Order of two Bloch levels at X in a face-centred cubic lattice with space group Fm3̄

A particle in the infinite continuum has H = −∇² + V, with

V = C₁ − 0.2 C₂ − 0.1 C₃
C₁ = cos x cos y cos z
C₂ = cos 3x cos y cos z + cyclic
C₃ = cos(4x + 2z) + cos(4x − 2z) + cyclic

Lengths are in units of a/2π and energies of (2πħ/a)²/2m, for a cube of side a. Reciprocal vectors G = (h, j, l) have integer entries that are all even or all odd, and |G|² = h² + j² + l².

At Bloch vector k = (1, 0, 0), sector A is odd under (x, y, z) → (−x, y, −z), (−x, −y, −z) and (−x, y, z). Sector B is even under (−x, y, z), (x, −y, z) and (−x, y, −z). Bound their lowest levels, E_A and E_B, and Δ = E_B − E_A. “+ cyclic” adds the two images, under x → y → z → x, of all the terms before it in its sum.

Bounds are rounded outwards (lower ones down, upper ones up), and each term in a sum's upper bound is rounded up. Percentages and bounds on Δ come from the printed numbers.

Term by term V ≥ −(1×1 + 0.2×3 + 0.1×6) = −2.2, and subdividing the cell proves V ≥ v = −1.01.

Sector A has symmetrized waves of kinetic energy 1, 5, 5, …, of which ten are needed.

function | kinetic energy t | mean square
f₁ = sin x | 1 | 1/2
f₂ = sin 2x cos y cos z | 6 | 1/8
f₃ = sin 3x cos 2z | 13 | 1/4
f₄ = sin 2x cos 3y cos z | 14 | 1/8
f₅ = sin 2x cos y cos 3z | 14 | 1/8
f₆ = sin x cos 4y | 17 | 1/4
f₇ = sin 4x cos y cos z | 18 | 1/8
f₈ = sin x cos 2y cos 4z | 21 | 1/8
f₉ = sin 3x cos 4y | 25 | 1/4
f₁₀ = sin 5x cos 2z | 29 | 1/4

C₁f₁ = (1/2) f₂
C₂f₁ = −(1/2) f₂ + (1/2) f₄ + (1/2) f₅ + (1/2) f₇
C₃f₁ = −f₃ − f₆ + 2 f₈ + f₉ + f₁₀
Vf₁ = 0.6 f₂ + 0.1 f₃ − 0.1 f₄ − 0.1 f₅ + 0.1 f₆ − 0.1 f₇ − 0.2 f₈ − 0.1 f₉ − 0.1 f₁₀

So f₁ has energy θ = 1, and squared couplings (after normalization) w₂ = 0.6²/4 = 0.09, w₃ = 0.1²/2 = 0.005, w₄ = 0.1²/4 = 0.0025, w₅ = 0.1²/4 = 0.0025, w₆ = 0.1²/2 = 0.005, w₇ = 0.1²/4 = 0.0025, w₈ = 0.2²/4 = 0.01, w₉ = 0.1²/2 = 0.005 and w₁₀ = 0.1²/2 = 0.005. Orthogonal to f₁, H ≥ t + v ≥ 5 − 1.01 = 3.99. By the Schur complement, any E below 3.99 with Σ w/(t + v − E) ≤ θ − E is a lower bound. At E = 0.974 the sum is 0.09/4.016 + 0.005/11.016 + 0.005/12.016 + 0.005/15.016 + 0.0025/16.016 + 0.01/19.016 + 0.005/23.016 + 0.005/27.016 ≤ 0.0225 + 0.0005 + 0.0005 + 0.0004 + 0.0002 + 0.0006 + 0.0003 + 0.0002 = 0.0252, and θ − E = 0.026, so E_A ≥ 0.974. Temple's inequality, with variance Σw = 0.1275 and the second level at least 3.99, gives 1 − 0.1275/2.99 ≥ 0.957. V averages 0.05 in f₂, so f₁ + u f₂ has energy (1 + 0.3 u + 1.5125 u²)/(1 + 0.25 u²), and u = −0.12 gives E_A ≤ 0.983.

Sector B starts at t = 1, 2, 5, …, of which 13 are needed.

function | t | mean square
g₁ = cos x | 1 | 1/2
g₂ = cos y cos z | 2 | 1/4
g₃ = cos 2x cos y cos z | 6 | 1/8
g₄ = cos 3y cos z | 10 | 1/4
g₅ = cos y cos 3z | 10 | 1/4
g₆ = cos 3x cos 2z | 13 | 1/4
g₇ = cos 2x cos 3y cos z | 14 | 1/8
g₈ = cos 2x cos y cos 3z | 14 | 1/8
g₉ = cos x cos 4y | 17 | 1/4
g₁₀ = cos 4x cos y cos z | 18 | 1/8
g₁₁ = cos x cos 2y cos 4z | 21 | 1/8
g₁₂ = cos 3x cos 4y | 25 | 1/4
g₁₃ = cos 5x cos 2z | 29 | 1/4

C₁g₁ = (1/2) g₂ + (1/2) g₃
C₂g₁ = (1/2) g₃ + (1/2) g₄ + (1/2) g₅ + (1/2) g₇ + (1/2) g₈ + (1/2) g₁₀
C₃g₁ = g₆ + g₉ + 2 g₁₁ + g₁₂ + g₁₃
Vg₁ = 0.5 g₂ + 0.4 g₃ − 0.1 g₄ − 0.1 g₅ − 0.1 g₆ − 0.1 g₇ − 0.1 g₈ − 0.1 g₉ − 0.1 g₁₀ − 0.2 g₁₁ − 0.1 g₁₂ − 0.1 g₁₃

Here θ = 1, and w₂ = 0.5²/2 = 0.125, w₃ = 0.4²/4 = 0.04, w₄ = 0.1²/2 = 0.005, w₅ = 0.1²/2 = 0.005, w₆ = 0.1²/2 = 0.005, w₇ = 0.1²/4 = 0.0025, w₈ = 0.1²/4 = 0.0025, w₉ = 0.1²/2 = 0.005, w₁₀ = 0.1²/4 = 0.0025, w₁₁ = 0.2²/4 = 0.01, w₁₂ = 0.1²/2 = 0.005 and w₁₃ = 0.1²/2 = 0.005. E must stay below 2 − 1.01 = 0.99. At E = 0.63 the sum is 0.125/0.36 + 0.04/4.36 + 0.01/8.36 + 0.005/11.36 + 0.005/12.36 + 0.005/15.36 + 0.0025/16.36 + 0.01/19.36 + 0.005/23.36 + 0.005/27.36 ≤ 0.348 + 0.010 + 0.002 + 0.001 + 0.001 + 0.001 + 0.001 + 0.001 + 0.001 + 0.001 = 0.367, and θ − E = 0.37, so E_B ≥ 0.63. Temple fails, as 0.99 ≤ θ. V averages 0 in g₂, so g₁ + u g₂ has energy (1 + 0.5 u + u²)/(1 + 0.5 u²), and u = −0.45 gives E_B ≤ 0.89.

So far −0.353 ≤ Δ ≤ −0.084, which already puts B lower. Now let P project on a sector's n functions of least kinetic energy, listed above or not. Ritz's upper bound ignores the rest. Schur's lower bound keeps the couplings to them, but lowers V to −1.01 among them. Aronszajn's lowers W = V + 1.01 ≥ 0 to WP(PWP)⁻¹PW, and also bounds the second level, which Temple's inequality needs.

sector | n | Ritz (upper) | Schur | Aronszajn | Temple | (upper − best lower)/splitting | time
A | 1 | 1.000 | 0.975 | 0.975 | 0.957 | 24% | 5 ms
A | 3 | 1.000 | 0.975 | 0.976 | 0.966 | 23% | 4 ms
A | 8 | 0.9819 | 0.9800 | 0.9800 | 0.9737 | 1.8% | 4 ms
A | 20 | 0.98030 | 0.98011 | 0.98011 | 0.97909 | 0.18% | 7 ms
A | 47 | 0.98012188 | 0.98012153 | 0.98012153 | 0.98011790 | 0.00034% | 12 ms
B | 1 | 1.00 | 0.63 | 0.69 | 0.47 | 298% | 4 ms
B | 4 | 0.886 | 0.874 | 0.874 | 0.824 | 12% | 4 ms
B | 9 | 0.8776 | 0.8760 | 0.8760 | 0.8555 | 1.5% | 5 ms
B | 20 | 0.87656 | 0.87615 | 0.87615 | 0.86817 | 0.39% | 7 ms
B | 44 | 0.87617057 | 0.87617013 | 0.87617013 | 0.87615498 | 0.00042% | 11 ms

Hence −0.10395175 ≤ Δ ≤ −0.10395096, and B is lower. Among all the levels at this k (uncertified), E_A is band 2 and E_B is band 1.

First-order perturbation theory gives Δ = 0, missing the splitting. Second order gives 1 − 0.09/5 − 0.005/12 − 0.005/13 − 0.005/16 − 0.0025/17 − 0.01/20 − 0.005/24 − 0.005/28 ≈ 0.97985 for A, which is provably too low, by about 0.26% of |Δ|. For B it gives 1 − 0.125/1 − 0.04/5 − 0.01/9 − 0.005/12 − 0.005/13 − 0.005/16 − 0.0025/17 − 0.01/20 − 0.005/24 − 0.005/28 ≈ 0.86374, which is provably too low, by about 12% of |Δ|.

Against E_B ≈ 0.8761701 (from a more precise calculation), at n = 9 the Ritz value, 0.8775814, is 0.0014113 too high and the Schur bound, 0.8760786, is 0.0000915 too low. The omitted part of the state has mean kinetic energy 18 and mean potential 0.03 (uncertified), where the bound assumes −1.01. Giving every omitted function the least of their kinetic energies, 13, makes the Schur bound 0.8752003, which multiplies its error by 11. Using the floor −2.2 instead makes the Schur bound 0.8759565, which multiplies its error by 2.3.